Is there a gap in a four-state chain with the moves 01 ↔ 10, 03 ↔ 12 ↔ 30, 11 ↔ 20 and 13 ↔ 22 ↔ 31?

Each site of an infinite chain has the states |0⟩, |1⟩, |2⟩, |3⟩, and H = Σhᵢ, where hᵢ acts on 2 consecutive sites as P₁ + P₂ + 3P₃ + P₄, with orthogonal projectors on
P₁: 2|01⟩ − 3|10⟩
P₂: |03⟩ − 2|12⟩ + 2|30⟩
P₃: 2|11⟩ − |20⟩
P₄: |13⟩ − 3|22⟩ + |31⟩
Bound Δ, the infimum of the positive spectrum over all finite defects and domain walls between zero-energy states.

All bounds are rounded outwards (lower ones down, upper ones up).

The moves conserve the count N(1) + 2N(2) + 3N(3). Up to period 3, the repeating patterns on which no term acts are 0, 3, 23 and 233.

Upper bounds. H maps a finite defect in such patterns only to other shapes and positions of it, and any positive level among these is at least Δ (z is the Bloch phase per step, tried at ±1). A search of hundreds of defects for low levels gave these examples:
- …333 1 333… and …333 22 333… form a closed class, which travels in steps of 1. On it 11H = [[2+z+z⁻¹,−3−3z⁻¹], [−3−3z,9]]. At z = −1 there is 1 zero mode, and the next level is 9/11.
- …000 1 000… only hops, in steps of 1. On it 13H = 13 − 6z − 6z⁻¹. At z = 1 this is 1/13.
- …333 002 333… reaches more than 1000 shapes. Keeping 3, 10, 40, 200, 1000 of them, always adding the narrowest neighbour (widths up to 4, 4, 5, 6, 8), and minimizing ⟨H²⟩/⟨H⟩, which ignores zero modes, gives Δ ≤ 0.722, 0.649, 0.177, 0.0476, 0.0172, the last at z = −1.

On 3 sites, h₁+h₂ splits the strings on which it acts into connected classes:
001 010 100: [[4,−6,0], [−6,13,−6], [0,−6,9]]/13, eigenvalues 0, 7/13, 19/13
the 9 strings connected to 003: eigenvalues 0 (×3), 0.266, 0.601, 0.957, 1.26, …
011 020 101 110 200: [[176,−78,−30,0,0], [−78,39,0,0,0], [−30,0,65,−30,0], [0,0,−30,201,−78], [0,0,0,−78,39]]/65, characteristic polynomial x(4225x⁴ − 33800x³ + 81910x² − 55440x + 4689), eigenvalues 0, 0.0983, 0.932, 3.31, 3.66
the 12 strings connected to 013: eigenvalues 0 (×4), 0.345, 0.558, 0.799, 0.983, …
the 11 strings connected to 032: eigenvalues 0 (×5), 0.345, 0.898, 0.968, 1.54, …
the 9 strings connected to 033: characteristic polynomial x⁵(9801x⁴ − 39204x³ + 51365x² − 24322x + 2684), eigenvalues 0 (×5), 0.156, 0.785, 1.22, 1.84
133 223 313 322 331: [[1,−3,1,0,0], [−3,9,−3,0,0], [1,−3,2,−3,1], [0,0,−3,9,−3], [0,0,1,−3,1]]/11, eigenvalues 0 (×3), 10/11, 12/11

Lower bounds. Let εₘ be the least nonzero level of m consecutive terms with open ends. Terms more than 1 apart commute, so their products are ≥ 0, and ‖h‖ ≤ 3. Squaring the block and adding its translates, as Knabe did, then gives Δ ≥ (mεₘ − 3)/(m − 1), which no length below makes positive. A semidefinite program also looks for a γ for which H² − γH splits into positive m-term pieces and positive distant products, so Δ ≥ γ.
m | largest matrix | εₘ ≥ | in the class of | unknowns in the program | γ | seconds
2 | 12 | 0.0982 | 011 | 4 | fails (≈ −2.0) | 0.02
3 | 44 | 0.00172 | 0013 | 104 | fails (≈ −0.29) | 0.07
4 | 154 | 0.00004 | 00032 | 2255 | fails (≈ −0.083) | 3

So Δ ≤ 0.0172, and none of these lower bounds is positive.